Diamagnetism and the Landau bound combined

(a) A particle in the plane has H = Π² + V, where Π = p − A and ħ = 2m = 1. The field curl A is B = 3r² + 6, and V = 4r⁶. Enclose its lowest energy E₀ over all angular momenta.
(b) As in (a), with B = 4r² + 6.

Bounds are rounded outwards (lower ones down, upper ones up). Gaps and percentages come from the rounded numbers as printed.

(a) As [Π₁, Π₂] = iB, Π² − B is a square. By the diamagnetic inequality also Π² ≥ div W − W² for any radial field W, with div W = W′ + W/r. Mixing them in shares θ and 1 − θ gives H ≥ U = V + θB + (1 − θ)(div W − W²).

θ = 1 has U = 4r⁶ + 3r² + 6, and so E₀ ≥ 6.

θ = 0 with W = 4r³/3 + 5r/3 has
  U = 4r⁶ + (−16r⁶/9 − 40r⁴/9 + 23r²/9 + 10/3) = 20r⁶/9 − 40r⁴/9 + 23r²/9 + 10/3
  U − 10/3 = 20r⁶/9 − 40r⁴/9 + 23r²/9 = (20/9)r²(r² − 1)² + r²/3 ≥ 0
so E₀ ≥ 10/3 > 3.333.

θ = 9/10 with W = 5r³/2 + 11r/2 has
  U = 4r⁶ + (9/10)(3r² + 6) + (1/10)(−25r⁶/4 − 55r⁴/2 − 81r²/4 + 11) = 27r⁶/8 − 11r⁴/4 + 27r²/40 + 13/2
  U − 13/2 = 27r⁶/8 − 11r⁴/4 + 27r²/40 = (27/8)r²(r² − 11/27)² + 31r²/270 ≥ 0
so E₀ ≥ 13/2 = 6.5.

Upper bound. Take A azimuthal, of size 3r³/4 + 3r. Radial states see the potential 73r⁶/16 + 9r⁴/2 + 9r². The state ψ = e^(−ar²/2) has ⟨rⁿ⁺²⟩/⟨rⁿ⟩ = (n + 2)/(2a), and kinetic energy a. So ⟨H⟩ = a + 219/(8a³) + 9/a² + 9/a, which has a minimum near a = 4.23, and a = 4 gives E₀ ≤ 4 + 219/512 + 9/16 + 9/4 = 3707/512 < 7.241.

So 6.500 ≤ E₀ ≤ 7.241, a gap of 11% of ⟨Π²⟩ (6.88). Numerically (uncertified) E₀ ≈ 7.1703. On the same scale the lower bounds 6.000, 3.333 and 6.500 miss it by 17%, 56% and 9.7%, and the upper by 1.0%.

(b) θ = 1 has U = 4r⁶ + 4r² + 6, and so E₀ ≥ 6.

θ = 0 with W = 4r³/3 + 5r/3 has
  U = 4r⁶ + (−16r⁶/9 − 40r⁴/9 + 23r²/9 + 10/3) = 20r⁶/9 − 40r⁴/9 + 23r²/9 + 10/3
  U − 10/3 = 20r⁶/9 − 40r⁴/9 + 23r²/9 = (20/9)r²(r² − 1)² + r²/3 ≥ 0
so E₀ ≥ 10/3 > 3.333.

θ = 9/10 with W = 3r³ + 6r has
  U = 4r⁶ + (9/10)(4r² + 6) + (1/10)(−9r⁶ − 36r⁴ − 24r² + 12) = 31r⁶/10 − 18r⁴/5 + 6r²/5 + 33/5
  U − 33/5 = 31r⁶/10 − 18r⁴/5 + 6r²/5 = (27/10)r²(r² − 2/3)² + 2r⁶/5 ≥ 0
so E₀ ≥ 33/5 = 6.6.

Upper bound. Take A azimuthal, of size r³ + 3r. Radial states see the potential 5r⁶ + 6r⁴ + 9r². The state ψ = e^(−ar²/2) has ⟨rⁿ⁺²⟩/⟨rⁿ⟩ = (n + 2)/(2a), and kinetic energy a. So ⟨H⟩ = a + 30/a³ + 12/a² + 9/a, which has a minimum near a = 4.38, and a = 9/2 gives E₀ ≤ 9/2 + 80/243 + 16/27 + 2 = 3607/486 < 7.422.

So 6.600 ≤ E₀ ≤ 7.422, a gap of 12% of ⟨Π²⟩ (7.10). Numerically (uncertified) E₀ ≈ 7.3602. On the same scale the lower bounds 6.000, 3.333 and 6.600 miss it by 19%, 57% and 11%, and the upper by 0.87%.